Stretching zero-point energy of HAlCl

Consider the 2 bonds of HAlCl, leaving out all other motion: 1 is Al–Cl (2.125 Å, a = 1.48 Å⁻¹); 2 is Al–H (1.600 Å, a = 1.47 Å⁻¹). With Δrᵢ a bond's extension and aᵢ its Morse parameter, let xᵢ = aᵢΔrᵢ ∈ ℝ, pᵢ = −i∂/∂xᵢ and yᵢ = 1 − exp(−xᵢ). Wilson's kinetic matrix and B3LYP/def2-TZVPP force constants, rounded and without couplings under 0.4%, give symmetric matrices g and f. In cm⁻¹, H = p·gp + y·fy, with

p·gp = 2.42p₁² + 37.5p₂² − 1.2p₁p₂,
y·fy = 25700y₁² + 21600y₂² + 240y₁y₂.

Bound its lowest eigenvalue E. All claims are about this model, not about experiment.

Bounds, including any figure marked "at least" or "at most", are rounded outwards (lower ones down, upper ones up); within lower bounds, ε and d·η/2 are rounded up, and the bonds' energies down. The percentages below come from the printed numbers.

Uncoupled, each bond would be a Morse oscillator with energy √(gᵢᵢfᵢᵢ) − gᵢᵢ/4, in all 248.7822 + 890.6250 = 1139.4072. Since |2gᵢⱼpᵢpⱼ| ≤ ε(gᵢᵢpᵢ² + gⱼⱼpⱼ²) for ε = |gᵢⱼ|/√(gᵢᵢgⱼⱼ), and likewise for f, paying for the cross terms leaves the shares (0.937, 0.937) of the gᵢᵢ and (0.994, 0.994) of the fᵢᵢ. So E ≥ 240.11 + 859.78 = 1099.89, and with one quantum in bond 1 the next level is at least 1576.71.

Completing a square with any vector field F(x) gives p·gp ≥ div F − F·g⁻¹F. Take F = N(y − η) for a matrix N with diagonal d, so that div F = Σdᵢ(1 − yᵢ), and put η = f⁻¹d/2. What remains is a quadratic form, and

E ≥ tr N − d·η/2 whenever f − Nᵀg⁻¹N ⪰ 0.

For N = diag(235.5, 885.7) that matrix has the pivots 2690, 3.46, and E ≥ 1121.2 − 9.60. The choice N = √(gf) makes the matrix vanish. Its trace is half the sum of the harmonic frequencies 497.7, 1800.1, which before their rounding is at least 1148.9342. It has d = (249.03, 899.90) and η = (0.00475, 0.0208), whose unrounded values give d·η/2 ≤ 9.9523. A rounded version that passes the test exactly is N = [249.03, −11.03; −9.5, 899.9], which gives 1138.9777.

From above, take the product of exp(−bᵢ(1 − mᵢ)xᵢ + bᵢyᵢ), with b = (103.1, 24) and means ⟨y⟩ = m = (0.00475, 0.0208). Its energy is 564.798 (kinetic) + 564.684 (variances) + 9.949 (m·fm). Ritz's method multiplies it by polynomials in y. Each distance below is to the best opposite bound, 1138.983278 or 1138.983281, relative to the anharmonic correction 9.9523.

method | bound | distance | time
N diagonal | ≥ 1111.60 | 275% | 20 ms
N full (4 entries) | ≥ 1138.9819 | 0.014% | 2 ms
degree 0 (1 function) | ≤ 1139.44 | 4.6% | 9 ms
degree 2 (6 functions) | ≤ 1138.9901 | 0.069% | 20 ms
degree 4 (15 functions) | ≤ 1138.983300 | 0.00022% | 10 ms
degree 6 (28 functions) | ≤ 1138.983281 | 3.0×10⁻⁵% | 10 ms

Temple's inequality, with the variance 0.001176 at degree 6 and the next level's bound 1576.71, gives E ≥ 1138.983278. That beats the full N. So 1138.983278 ≤ E ≤ 1138.983281 for HAlCl, and the uncoupled value is too high by at least 0.42.

Relative to the diagonal, bonds 1 and 2 are coupled by −0.063 in g and 0.005 in f, and their y's have correlation −0.028 in the Ritz state. Ignoring it costs at most 28 from below (N diagonal) and at most 0.46 from above (a product).

For other masses, recalculate the full N, and the Ritz value at degree 6 with b and m adapted to the new g. A deuteron on bond 2 makes g₂₂ = 19.44 and 891.1722 ≤ E ≤ 891.1743.

Gaps and ratios use the printed bounds unless stated. Intermediate decimals and uncertified values are each rounded from full precision. The final lower bound is from Temple's inequality. The rounded N that is printed proves less.